Casimir bounds for Fe₁₁Ni₃ as a 14-site fragment of the square lattice

Sites 1, 4, 13 are Ni²⁺ (s = 1); sites 2, 3, 5…12, 14 are Fe³⁺ (s = 5/2). H = Σ J Sᵢ·Sⱼ over 15 bonds (model values, cm⁻¹):
J = 40 on 1–2, 3–4, 9–13, 12–13, 13–14
J = 20 on 2–5, 3–6, 5–7, 6–11, 7–8, 8–9, 8–12, 9–10, 10–11, 10–14
Bound E₀, the lowest of its 9.8×10⁹ energies, by splitting H into solvable pieces.

Bounds, including those in the coupled state's steps, are rounded outwards (lower ones down, upper ones up). Gaps, the slack and its shares come from the printed numbers.

If H is a sum of pieces, E₀ is at least the sum of their lowest eigenvalues. S(A) sums the spins on the sites A, so S(A)² = Σ s(s+1) + 2Σ Sᵢ·Sⱼ. Two such spins of sizes a and b, coupled to c (written a ⊗ b → c), have S(A)·S(B) = [c(c+1) − a(a+1) − b(b+1)]/2. Images are under (1 4)(2 3)(5 6)(7 11)(8 10)(12 14).

Minimizing each bond, E₀ ≥ −5×40×1×(5/2 + 1) − 10×20×(5/2)×(5/2 + 1) = −2450. That would need S₈·S(7,9,12) = −3×8.75 = −26.25, below its minimum −21.25.

A star is a site with some of its neighbours. A linear program shares the couplings among stars:
  20 S₈·S(7,9,12) ≥ −20×(5/2)×(15/2 + 1) = −425; likewise S₁₀·S(9,11,14)
  40 S₁₃·S(9,12,14) ≥ −40×1×(15/2 + 1) = −340
  20 S₅·S(2,7) ≥ −20×(5/2)×(5 + 1) = −300; likewise S₆·S(3,11)
  40 S₁·S₂ ≥ −40×1×(5/2 + 1) = −140; likewise S₃·S₄
So E₀ ≥ −2×425 − 340 − 2×300 − 2×140 = −2070. Bicliques such as S(8,13)·S(9,12) gain nothing.

Any state's mean energy bounds E₀ from above. A collinear state with 2, 3, 7, 9, 11, 12, 14 down satisfies every bond and gives −10×125 − 5×100 = −1750. In a coupled state Sᵢ acts as gᵢS(A) (projection theorem), with g = 1 at first. Joining A to B adds the energy K times the product S(A)·S(B), where K = Σ J gᵢgⱼ over the bonds between them:
  Align S(8,13) to 7/2: g = 2/7 for s = 1 and 5/7 for s = 5/2.
  Align S(9,12,14) to 15/2: g = 1/3.
  S₁ with S₂, 1 ⊗ 5/2 → 3/2: product (3.75 − 2 − 8.75)/2 = −3.5, K = 40, energy −140; g scales by (2 − 3.5)/3.75 = −2/5 and 7/5.
  S₃ with S₄, 5/2 ⊗ 1 → 3/2: product (3.75 − 8.75 − 2)/2 = −3.5, K = 40, energy −140; g scales by (8.75 − 3.5)/3.75 = 7/5 and −2/5.
  S(1,2) with S₇, 3/2 ⊗ 5/2 → 4: product (20 − 3.75 − 8.75)/2 = 3.75, K = 0, energy 0; g scales by (3.75 + 3.75)/20 = 3/8 and 5/8.
  S(3,4) with S₁₁, 3/2 ⊗ 5/2 → 4: product (20 − 3.75 − 8.75)/2 = 3.75, K = 0, energy 0; g scales by (3.75 + 3.75)/20 = 3/8 and 5/8.
  S(3,4,11) with S₆, 4 ⊗ 5/2 → 3/2: product (3.75 − 20 − 8.75)/2 = −12.5, K = 20×(21/40) + 20×(5/8) = 23, energy −287.5; g scales by (20 − 12.5)/3.75 = 2 and −1.
  S(1,2,7) with S₅, 4 ⊗ 5/2 → 3/2: product (3.75 − 20 − 8.75)/2 = −12.5, K = 20×(21/40) + 20×(5/8) = 23, energy −287.5; g scales by (20 − 12.5)/3.75 = 2 and −1.
  S(1,2,5,7) with S(9,12,14), 3/2 ⊗ 15/2 → 9: product (90 − 3.75 − 63.75)/2 = 11.25, K = 0, energy 0; g scales by (3.75 + 11.25)/90 = 1/6 and 5/6.
  S(1,2,5,7,9,12,14) with S(8,13), 9 ⊗ 7/2 → 11/2: product (35.75 − 90 − 15.75)/2 = −35, K = 20×(5/24)×(5/7) + 2×20×(5/18)×(5/7) + 3×40×(5/18)×(2/7) = 2575/126, energy −12875/18; g scales by (90 − 35)/35.75 = 20/13 and −7/13.
  S(1,2,5,7,8,9,12,13,14) with S(3,4,6,11), 11/2 ⊗ 3/2 → 7: product (56 − 35.75 − 3.75)/2 = 8.25, K = 0, energy 0; g scales by (35.75 + 8.25)/56 = 11/14 and 3/14.
  S(1…9,11,12,13,14) with S₁₀, 7 ⊗ 5/2 → 9/2: product (24.75 − 56 − 8.75)/2 = −20, K = 2×20×(275/819) + 20×(15/56) > 18.7881, energy < −375.76.
So E₀ ≤ −2×140 − 2×287.5 − 12875/18 − 375.76 < −1946.0, with S = 9/2.

method | certified E₀ | relative gap to −2017.4
15 bonds | ≥ −2450.0 | 21%
+ 24 stars | ≥ −2070.0 | 2.6%
+ 2 bicliques | ≥ −2070.0 | 2.6%
+ mixtures of S(A)², S(B)², S(A)·S(B) on pairs, ≤ 6 connected sites, stars or bicliques (0.7 s) | ≥ −2070.0 | 2.6%
SDP, ⟨O†O⟩ ≥ 0 for O linear in the spins (49 moments, <0.1 s) | ≥ −2586.7 | 28%
SDP, O quadratic (2177 moments, 6 s) | ≥ −2021.0 | 0.18%
collinear | ≤ −1750.0 | 13%
coupled | ≤ −1946.0 | 3.5%
matrix-product state (80 multiplets kept, S = 9/2, 3 s) | ≤ −2017.4 | 0

Uncertified ⟨Sᵢ·Sⱼ⟩, averaged over images, in the matrix-product state (coupled state in brackets): −3.43 (−3.50) on 1–2, −7.27 (−6.56) on 2–5, −7.20 (−7.81) on 5–7, −6.76 (−5.28) on 7–8, −6.80 (−6.83) on 8–9, −7.14 (−6.83) on 8–12, −2.78 (−2.78) on 9–13, −2.81 (−2.78) on 12–13. The last split's slack, −2017.4 + 2070 = 52.6, divides among its pieces by how far their means in that state (from unrounded correlations) exceed their minima:
piece | mean | minimum | share with images
20 S₈·S(7,9,12) | −413.9 | −425 | 42%
20 S₅·S(2,7) | −289.3 | −300 | 41%
40 S₁·S₂ | −137.2 | −140 | 11%
40 S₁₃·S(9,12,14) | −336.4 | −340 | 7%
Rounding makes the shares total 101%.